The saturation field of the spin-3/2 Ising–Heisenberg bond-alternating chain

Each cell n ∈ ℤ has spins aₙ and bₙ of length 3/2 (ħ = 1), and

H = H₀ − h Sᶻ_total, with H₀ = Σₙ [aₙ·bₙ − 0.5 bᶻₙaᶻₙ₊₁].

Bracket h_sat, the least h at which the polarized state is a ground state.

Bounds and percentage ranges are rounded outwards (lower ends down, upper ends up). Excesses come from the printed numbers.

The polarized state has ⟨H₀⟩ = 9/4 − 0.5 × 9/4 = 1.125 per cell. A magnon (one spin lowered by a step) of momentum k costs an eigenvalue of h + T, where the Hermitian matrix T has

T_aa = −0.75, T_bb = −0.75, T_ab = 1.5.

At every k, det(h + T) = (h − 2.25)(h + 0.75). The largest root in h is the same at every k (a flat band). Below it a magnon lowers the energy, so h_sat ≥ h₁ = 2.25.

For each spin let ν = s − Sᶻ and β = S⁺/√(2s). Then, summing the quadratic form over sites, H = const + β†(h + T)β + V, with

V = Σₙ [ν(aₙ)ν(bₙ) − 0.5 ν(bₙ)ν(aₙ₊₁) + (h − 0.75) ν(aₙ)(ν(aₙ) − 1)/3 + (h − 0.75) ν(bₙ)(ν(bₙ) − 1)/3].

At h = 2.25, with |A|² = A†A, β†(h + T)β = Σₙ [(1/2) |a⁺ₙ + b⁺ₙ|²]. Magnons attract through ν(bₙ)ν(aₙ₊₁), so h₁ might not suffice.

N magnons that change H₀ by E prove h_sat ≥ −E/N. A site named twice is lowered twice. On Bloch sums of the magnon pairs a₁a₂, a₁b₂, b₁a₂ and b₁b₂ with momentum 0, H₀ changes by [[−1.5, 1.5, 1.5, 0], [1.5, −1.5, 0, 1.5], [1.5, 0, −2, 1.5], [0, 1.5, 1.5, −1.5]], with lowest level at most −4.6388, so h_sat ≥ 2.3194, above h₁. Each row below limits the span from the first magnon to the last, in sites ordered a₁, b₁, a₂, …, which cramps the larger N.

N | greatest span | states | momentum | mean span | h_sat ≥ | above h₁?
2 | 48 | 98 | 0 | 1.9 | 2.31944 | yes
3 | 24 | 650 | 0 | 3.9 | 2.33852 | yes
4 | 12 | 908 | 0 | 5.9 | 2.34831 | yes
5 | 8 | 956 | 0 | 7.5 | 2.20239 | no
6 | 6 | 784 | 0 | 5.5 | 1.98802 | no

The four magnons favour b₁a₂b₃a₄ (8.4%), b₁a₂a₃a₄ (7.0%) and b₁b₂b₃a₄ (7.0%), with the rest spread over other configurations. A matrix-product state of bond dimension 4 has ⟨H₀⟩ ≤ −1.252605 and ⟨Sᶻ⟩ ≥ 1.999999 per cell, which gives h_sat ≥ (1.125 + 1.252605)/(3 − 1.999999) ≥ 2.37760.

From above, H is the sum of the translates of

K = a₁·b₁ − (1/2) bᶻ₁aᶻ₂ − h[(1/2) (aᶻ₁ + aᶻ₂) + bᶻ₁],

whose polarized state lies below all its states with 1, 2, 3 and 4 magnons beyond h ≈ 4.2762, 3.768, 3.343 and 2.222 respectively (no larger number needs more than the highest of these), so h_sat ≤ 4.277. Longer runs of sites, and added terms that cancel between translates, give these upper bounds:

best cluster tried of each length | equal shares | best terms added | excess over 2.37760 | time
a₁b₁a₂ | 4.277 | 2.3802 | 0.11% | 0.1 s
a₁…b₂ | 2.475 | 2.3802 | 0.11% | 0.2 s
a₁…a₃ | 3.485 | 2.37772 | 0.0050% | 2 s

So 2.37760 ≤ h_sat ≤ 2.37772, which exceeds h₁ by 5.6 to 5.7%. The lower bound comes from the matrix-product state, and the upper from the row a₁…a₃, by separate certificates that are not printed.

With coupling g on bᶻₙaᶻₙ₊₁, and 2, 3 and 4 magnons kept within spans of only 32, 16 and 10 sites, which can understate or hide their binding:

g | h₁ | reached at | from 2 to 4 magnons | best upper bound on a₁…a₃
−0.25 | 2.625 | every k | 2.6730 (N = 4) | 2.6882
−0.75 | 1.875 | every k | 2.0259 (N = 4) | 2.0688
−1 | 1.5 | every k | 1.7058 (N = 4) | 1.7613
−1.5 | 0.75 | every k | 1.1156 (N = 4) | 1.6175